Partition function of an Ising spin glass on a small-world ring

Spins σ = ±1 on sites a to j have H = −ΣJσσ′ over 16 bonds.
J = 1: ab, af, ai, bc, cd, cg, de, gh, gi
J = −1: aj, bh, df, ef, fg, hi, ij
Bound ln Z at kT = 1.

Bounds are rounded outwards (lower ones down, upper ones up), and the gaps between them come from the printed numbers.

As a trial state, keep only the tree af, ai, bh, cd, cg, de, df, hi, ij. Correlations multiply along it, with t = tanh(1) = 0.7616, so the other bonds' J⟨σσ⟩ are: ab via ih, t³; aj via i, t²; bc via hiafd, −t⁶; ef via d, t²; fg via dc, t³; gh via cdfai, t⁶; gi via cdfa, −t⁵. Gibbs–Bogoliubov adds (2t² + 2t³ − t⁵)/T to 10 ln 2 + 9 ln cosh(1), so ln Z ≥ 12.622. Retuning the tree's correlations gives 13.508, with af moving most, to 0.11.

If a random tree contains each bond with probability ρ, then H is the mean of tree models with couplings J/ρ, and convexity bounds ln Z from above. With the two trees
ab, aj, bh, cd, cg, ef, fg, gh, ij
ab, af, ai, aj, bc, de, df, gi, hi
equally likely, ln Z ≤ 10 ln 2 + 2 ln cosh(1) + 7 ln cosh(2) ≤ 17.075. Over all 2,272 spanning trees, ρ is the effective resistance: it runs from 32/71 on ai to about 0.64 on cd. The unrounded values give 16.962.

Any n sites can hold Σρ ≤ n − 1, and within that limit the best ρ evens out |J|/ρ. The densest part is the whole graph, with Σ|J| = 16 for nine tree bonds. So ln Z ≤ 10 ln 2 + 9 ln cosh(16/9) ≤ 16.947, whatever the signs.

Splitting Z by the relative signs of some spins merges them into one, which feels the sum of their fields. Each line bounds one branch's ln Z with its own best ρ, after any constant ΣJσσ′/T among the merged spins.
h = i: field a − b + 2g − j; −1 + 9 ln 2 + ln cosh(2) + 7 ln cosh(13/7) ≤ 14.8799
h = −i: field −a − b + j; 1 + 9 ln 2 + 3 ln cosh(5/3) + 5 ln cosh(8/5) ≤ 14.9981
h = i = a: field f + 2g − 2j; 8 ln 2 + 3 ln cosh(2) + 3 ln cosh(5/3) + ln cosh(1) ≤ 12.9797
h = i = −a: field −2b − f + 2g; −2 + 8 ln 2 + 6 ln cosh(2) ≤ 11.4952
h = −i = a: field f; 8 ln 2 + 4 ln cosh(3/2) + 2 ln cosh(1) ≤ 9.8345
h = −i = −a: field −2b − f + 2j; 2 + 8 ln 2 + 2 ln cosh(2) + 5 ln cosh(8/5) ≤ 14.9293
h = i = a = g: field c − 2j; 2 + 7 ln 2 + ln cosh(2) + 2 ln cosh(3/2) + 3 ln cosh(1) ≤ 11.1893
h = i = a = −g: field −c + 2f − 2j; −2 + 7 ln 2 + 2 ln cosh(2) + 3 ln cosh(5/3) + ln cosh(1) ≤ 8.9616
h = i = −a = g: field −2b + c − 2f; 7 ln 2 + 5 ln cosh(2) ≤ 11.4771
h = i = −a = −g: field −2b − c; −4 + 7 ln 2 + 2 ln cosh(2) + 2 ln cosh(3/2) + ln cosh(1) ≤ 5.6467
h = −i = a = g: field c; 7 ln 2 + 2 ln cosh(3/2) + 3 ln cosh(1) ≤ 7.8643
h = −i = a = −g: field −c + 2f; 7 ln 2 + ln cosh(2) + 3 ln cosh(5/3) + ln cosh(1) ≤ 9.6366
h = −i = −a = g: field −2b + c − 2f + 2j; 2 + 7 ln 2 + 6 ln cosh(2) ≤ 14.8021
h = −i = −a = −g: field −2b − c + 2j; 2 + 7 ln 2 + 3 ln cosh(2) + 2 ln cosh(3/2) + ln cosh(1) ≤ 12.9717
The table sums Z over these branches and those of further splits, giving each its own retuned tree for the lower bound. The spins are picked greedily for the upper bound, in an untimed search. Gaps are relative to ln Z − 10 ln 2, which by enumeration is 6.850.
spins merged | ln Z ≥ | ln Z ≤ | gap | time
hi | 13.590 | 15.634 | 30% | 0.09 s
hia | 13.624 | 15.096 | 21% | 0.1 s
hiag | 13.749 | 15.012 | 18% | 0.2 s
hiagb | 13.766 | 13.826 | 0.88% | 0.3 s
hiagbj | 13.766 | 13.826 | 0.88% | 0.7 s
hiagbjd | 13.768 | 13.842 | 1.1% | 1 s

Of three rings of 3 bonds, ghi is frustrated; of four rings of 4 bonds, afgi and bcgh are frustrated. Enumeration gives the levels −12 (×4), −10 (×8), −8 (×36), −6 (×60), … and ln Z = 13.781. Bethe's choice ρ = 1 gives 13.872, which the bounds already show to be too high. At other temperatures, without branching, ln Z is bounded as follows.
T | tree ≥ | exact | reweighted ≤
4 | 7.25 | 7.44 | 7.80
2 | 8.51 | 8.94 | 10.10
1/2 | 25.38 | 25.43 | 32.71
1/4 | 49.38 | 49.39 | 64.70